Is there a gap in a four-state chain with the moves 01 ↔ 10, 02 ↔ 11 and 22 ↔ 31?

Each site of an infinite chain has the states |0⟩, |1⟩, |2⟩, |3⟩, and H = Σhᵢ, where hᵢ acts on 2 consecutive sites as P₁ + P₂ + P₃ + P₄, with orthogonal projectors on
P₁: 2|01⟩ − 3|10⟩
P₂: 2|02⟩ − |11⟩
P₃: 3|22⟩ − |31⟩
P₄: the span of |12⟩, |23⟩, |30⟩
Bound Δ, the infimum of the positive spectrum over all finite defects and domain walls between zero-energy states.

All bounds are rounded outwards (lower ones down, upper ones up). The percentage width comes from the printed bounds, as does the percentage after “at least”, which is rounded down.

The moves conserve the count N(1) + 2N(2) + 3N(3). Up to period 3, the repeating patterns on which no term acts are 0, 3, 032 and 132.

Upper bounds. H maps a finite defect in such patterns only to other shapes and positions of it, and any positive level among these is at least Δ (z is the Bloch phase per step, tried at ±1). A search of hundreds of defects for low levels gave these examples:
- …000 1 000… only hops, in steps of 1. On it 13H = 13 − 6z − 6z⁻¹. At z = 1 this is 1/13.
- …333 1 333… and …333 22 333… form a closed class, which stays in place. On it 10H = [[1,−3], [−3,19]]. Here the lowest level is (10 − 3√10)/10 ≤ 0.05132.
- …333 20002 333… belongs to a closed class of 9 shapes, which stays in place. Here the lowest level is at most 0.04659.
- …000 203203… reaches more than 1000 shapes. Keeping 3, 10, 40, 200, 1000 of them, always adding the narrowest neighbour (widths up to 3, 4, 8, 19, 44), and minimizing ⟨H²⟩/⟨H⟩, which ignores zero modes, gives Δ ≤ 0.654, 0.234, 0.0532, 0.03714, 0.03712.

On 3 sites, h₁+h₂ splits the strings on which it acts into connected classes. Those with the lowest nonzero levels are:
002 011 020 101 110: [[52,−26,0,0,0], [−26,33,0,−30,0], [0,0,52,0,−26], [0,−30,0,65,−30], [0,0,−26,−30,58]]/65, characteristic polynomial x(4225x⁴ − 16900x³ + 23605x² − 13410x + 2516), eigenvalues 0, 0.375, 0.852, 1.15, 1.63
012 021 102 111: [[85,0,−30,0], [0,52,0,−26], [−30,0,97,−26], [0,−26,−26,26]]/65, characteristic polynomial 325x⁴ − 1300x³ + 1657x² − 714x + 36, eigenvalues 0.0578, 0.882, 1.12, 1.94
022 031 112: [[17,−3,−4], [−3,1,0], [−4,0,12]]/10, characteristic polynomial (x − 1)(25x² − 50x + 2), eigenvalues (5 − √23)/5, 1, (5 + √23)/5
023 113: [[9,−2], [−2,1]]/5, characteristic polynomial 5x² − 10x + 1, eigenvalues (5 − 2√5)/5, (5 + 2√5)/5
122 131 (and 1 more with this spectrum): [[19,−3], [−3,1]]/10, characteristic polynomial 10x² − 20x + 1, eigenvalues (10 − 3√10)/10, (10 + 3√10)/10
220 301 310: [[117,0,−39], [0,170,−60], [−39,−60,103]]/130, characteristic polynomial (x − 1)(130x² − 260x + 81), eigenvalues 0.386, 1, 1.61
221 302 311: [[9,0,−3], [0,18,−4], [−3,−4,3]]/10, characteristic polynomial (x − 1)(50x² − 100x + 9), eigenvalues (10 − √82)/10, 1, (10 + √82)/10

Lower bounds. Let εₘ be the least nonzero level of m consecutive terms with open ends. Terms more than 1 apart commute, so their products are ≥ 0, and ‖h‖ ≤ 1. Squaring the block and adding its translates, as Knabe did, then gives Δ ≥ (mεₘ − 1)/(m − 1), which no length below makes positive. More flexibly, a semidefinite program makes Σᵢⱼhᵢhⱼ/(m − |i − j|) − γΣhᵢ/m + Y⊗1 − 1⊗Y ≥ 0 on the block, where Y acts on the excited states of m − 1 terms, within each class of strings that they connect. Over all translates Y cancels and only distant products are missing, so H² ≥ γH and Δ ≥ γ.
m | largest matrix | εₘ ≥ | in the class of | unknowns in Y | γ | seconds
2 | 5 | 0.0408 | 022 | 6 | fails (≈ −0.61) | 0.03
3 | 12 | 0.0400 | 0012 | 73 | 0.0283 | 0.4
4 | 33 | 0.0332 | 00012 | 544 | 0.0354 | 2
5 | 93 | 0.0302 | 000012 | 3927 | 0.03669 | 19

What mattered at m = 4. Each version of that inequality is limited by a worst block state (uncertified), whose products at distance 0, 1, … add up to about the best γ, in units of its energy. With Y = 0 it has ≈0, ≈0, 50, 50% of its energy on successive terms, whereas Y forces equal shares.
version | % of its energy in the leading parts of h | products by distance | γ
Y = 0 | P₂: 50, P₃: 39, P₄: 11 | 1.000, −1.279, ≈0, ≈0 | none
no products beyond distance 1 | P₃: 50, P₄: 50 | 1.000, −1.342 | none
full | P₂: 39, P₄: 33, P₁: 28 | 1.0000, −0.9664, 0.0018, ≈0 | 0.0354

So 0.03669 ≤ Δ ≤ 0.03712, a width of 1.2% of the upper bound. The level ε₅ ≤ 0.0303, with 1, 3, 13, 48, 35% of its energy on successive terms, lies at least 17% below Δ: the ends put it inside the bulk gap.